Band minimum with Rashba spin–orbit coupling, in a hexagonal lattice with plane group p6

A spin-½ particle in the infinite plane has H = p² + 0.3 p₁σy − 0.3 p₂σx + V, where p₁ and p₂ are the components of −i∇ along ∇x and across it (on the side of ∇y), and

V = 1.5 C₁ + C₂
C₁ = cos(3x − y) + cos(2x − 3y) + cos(x + 2y)
C₂ = cos 3x + cos 3y + cos(3x − 3y)

The coordinates are the phases bᵢ·r of the cell's reciprocal basis, so ∇² = ∂x² + ∂x∂y + ∂y², with energies in units of ħ²b₁²/2m. Reciprocal vectors G = (h, j) have integer entries, and |G|² = h² + hj + j². Bound its least energy E₁ over all Bloch vectors.

Bounds are rounded outwards (lower ones down, upper ones up), and squared distances are rounded up. Percentages come from the printed numbers.

Term by term V ≥ −(1.5×3 + 1×3) = −7.5, and subdividing the cell proves V ≥ v = −3.31. First bound E₀, the least energy of p² + V, whose eigenfunction is positive and so fully symmetric.

function | t = p² | mean square
f₁ = 1 | 0 | 1
f₂ = cos x + cos y + cos(x − y) | 1 | 3/2
f₃ = cos 2x + cos 2y + cos(2x − 2y) | 4 | 3/2
f₄ = cos(3x − y) + cos(2x − 3y) + cos(x + 2y) | 7 | 3/2
f₅ = cos 3x + cos 3y + cos(3x − 3y) | 9 | 3/2
f₆ = cos(4x − y) + cos(3x − 4y) + cos(x + 3y) | 13 | 3/2
f₇ = cos(5x − 3y) + cos(3x + 2y) + cos(2x − 5y) | 19 | 3/2
f₈ = cos(5x − 4y) + cos(4x + y) + cos(x − 5y) | 21 | 3/2
f₉ = cos(6x − 2y) + cos(4x − 6y) + cos(2x + 4y) | 28 | 3/2
f₁₀ = cos(6x − 4y) + cos(4x + 2y) + cos(2x − 6y) | 28 | 3/2
f₁₁ = cos(6x − y) + cos(5x − 6y) + cos(x + 5y) | 31 | 3/2

C₁f₁ = f₄
C₂f₁ = f₅
Vf₁ = 1.5 f₄ + f₅
C₁f₄ = (3/2) f₁ + f₄ + f₈ + (1/2) f₉
C₂f₄ = (1/2) f₂ + (1/2) f₃ + (1/2) f₆ + (1/2) f₇ + (1/2) f₁₀ + (1/2) f₁₁
Vf₄ = 2.25 f₁ + 0.5 f₂ + 0.5 f₃ + 1.5 f₄ + 0.5 f₆ + 0.5 f₇ + 1.5 f₈ + 0.75 f₉ + 0.5 f₁₀ + 0.5 f₁₁

Orthogonal to f₁ and f₄, p² + V ≥ t + v ≥ 1 − 3.31 = −2.31. So E = −2.338 is a lower bound if the Schur complement of p² + V − E on f₁ and f₄ is nonnegative. Each other function lowers that by at most the product of its couplings over t + v − E, which leaves [[a, b], [b, c]], with
a = 2.338 − 1.5/8.028 ≥ 2.1511
c = 16.257 − 0.375/0.028 − 0.375/3.028 − 0.375/12.028 − 0.375/18.028 − 3.375/20.028 − 1.21875/27.028 − 0.375/30.028 ≥ 2.4622
b = 2.25
As a > 0 and ac ≥ b², E₀ ≥ −2.338. From above, f₁ + u f₄ has energy (4.5 u + 12.75 u²)/(1 + 1.5 u²), and u = −0.17 gives E₀ ≤ −0.380. More functions give −0.55734 ≤ E₀ ≤ −0.55733.

Without V the least energy is min [p² − 0.3 |p|] = −0.0225, so E₁ ≥ −3.3325. Multiplying the minimizing spinor plane wave by that eigenfunction gives E₁ ≤ E₀ − 0.0225 ≤ −0.5798. Completing squares, H = (p₁ + 0.15σy)² + (p₂ − 0.15σx)² − 0.045 + V. A gauge field, even a matrix one, can't bring the kinetic energy below that of the spinor's modulus, so this diamagnetic inequality gives E₁ ≥ E₀ − 0.045 ≥ −0.6024. Or give a share s of p² to the spin terms and the rest to V, and add the two parts' least energies. These rows include the best of s = 0.1, 0.2, …, 0.9:

s | spin part ≥ | lattice part ≥ | E₁ ≥
0.2 | −0.1125 | −0.6737 | −0.7862
0.4 | −0.0563 | −0.8486 | −0.9049

V's symmetries, with the spin turned to match, and time reversal leave 1/6 of the zone, a triangle with corners Γ = (0, 0), K′ = (2/3, −1/3) and K = (1/3, 1/3). Keep 374 spinor waves, and use H ≥ p² − 0.3 |p| − 3.31 on the rest, with |p| ≥ |G| − max |k|, in a Schur complement at energy 0.4, to get a lower matrix. Cut the domain into cells, and let μ be the lower matrix's least eigenvalue at k, which is at most the lowest band there. For any point c, μ − |k − c|² is concave in k, so its least value at the corners bounds the whole cell. With rounded entries, eight triangles give E₁ ≥ −0.5913:

corners | μ there | c | squared distance to c | least difference
Γ, (1/6, −1/12), (1/12, 1/12) | −0.5652, −0.5837, −0.5837 | (0.12, 0) | 0.0144, 0.0053, 0.0053 | −0.5890
(1/12, 1/12), (1/6, −1/12), (1/6, 1/24) | −0.5837, −0.5837, −0.5824 | (0.13, 0) | 0.0053, 0.0053, 0.0047 | −0.5890
(1/12, 1/12), (1/6, 1/24), (1/6, 1/6) | −0.5837, −0.5824, −0.5682 | (0.11, 0.07) | 0.0006, 0.0025, 0.0181 | −0.5863
(1/6, −1/12), (1/4, 0), (1/6, 1/24) | −0.5837, −0.5756, −0.5824 | (0.17, −0.03) | 0.0031, 0.0097, 0.0050 | −0.5874
(1/6, −1/12), (1/3, −1/6), (1/4, 0) | −0.5837, −0.5682, −0.5756 | (0.19, −0.06) | 0.0017, 0.0167, 0.0108 | −0.5864
(1/6, 1/24), (1/4, 0), (1/6, 1/6) | −0.5824, −0.5756, −0.5682 | (0.17, 0.05) | 0.0002, 0.0049, 0.0133 | −0.5826
(1/6, 1/6), (1/3, −1/6), K | −0.5682, −0.5682, −0.4638 | (0.29, 0) | 0.0225, 0.0225, 0.1275 | −0.5913
(1/3, −1/6), K′, K | −0.5682, −0.4638, −0.4638 | (0.33, −0.02) | 0.0211, 0.1061, 0.1261 | −0.5899

Ritz's value at (7/64, 1/16), found by the bisection below, gives E₁ ≤ −0.583658. The slack is the distance to the best upper bound, as a share of E₀ − E₁ ≈ 0.0263. Now bisect the worst cell repeatedly, each half keeping its parent's bound if that is better. Here the corner values and distances aren't rounded.

method | E₁ ≥ | slack | time
diamagnetic | −0.6024 | 71% | –
sharing, s = 0.2 | −0.7862 | 770% | –
one triangle | −0.6190 | 134% | 0.3 s
eight triangles | −0.5907 | 27% | 2.9 s
30 triangles | −0.58462 | 3.7% | 9.9 s
120 triangles | −0.583719 | 0.23% | 33 s
500 triangles | −0.583678 | 0.076% | 150 s

So −0.583678 ≤ E₁ ≤ −0.583658. At Γ the band is at least −0.5652, so the minimum isn't there. The spin terms gain between 1.16 and 1.18 times what they do without V. At other couplings:

spin–orbit terms times | E₀ − E₁ | without V | a near-best k
0.5 | [0.0065, 0.0066] | 0.0056 | (0.05, 0.03)
1 | [0.0263, 0.0264] | 0.0225 | (0.11, 0.06)
1.5 | [0.0595, 0.0596] | 0.0506 | (0.14, 0.13)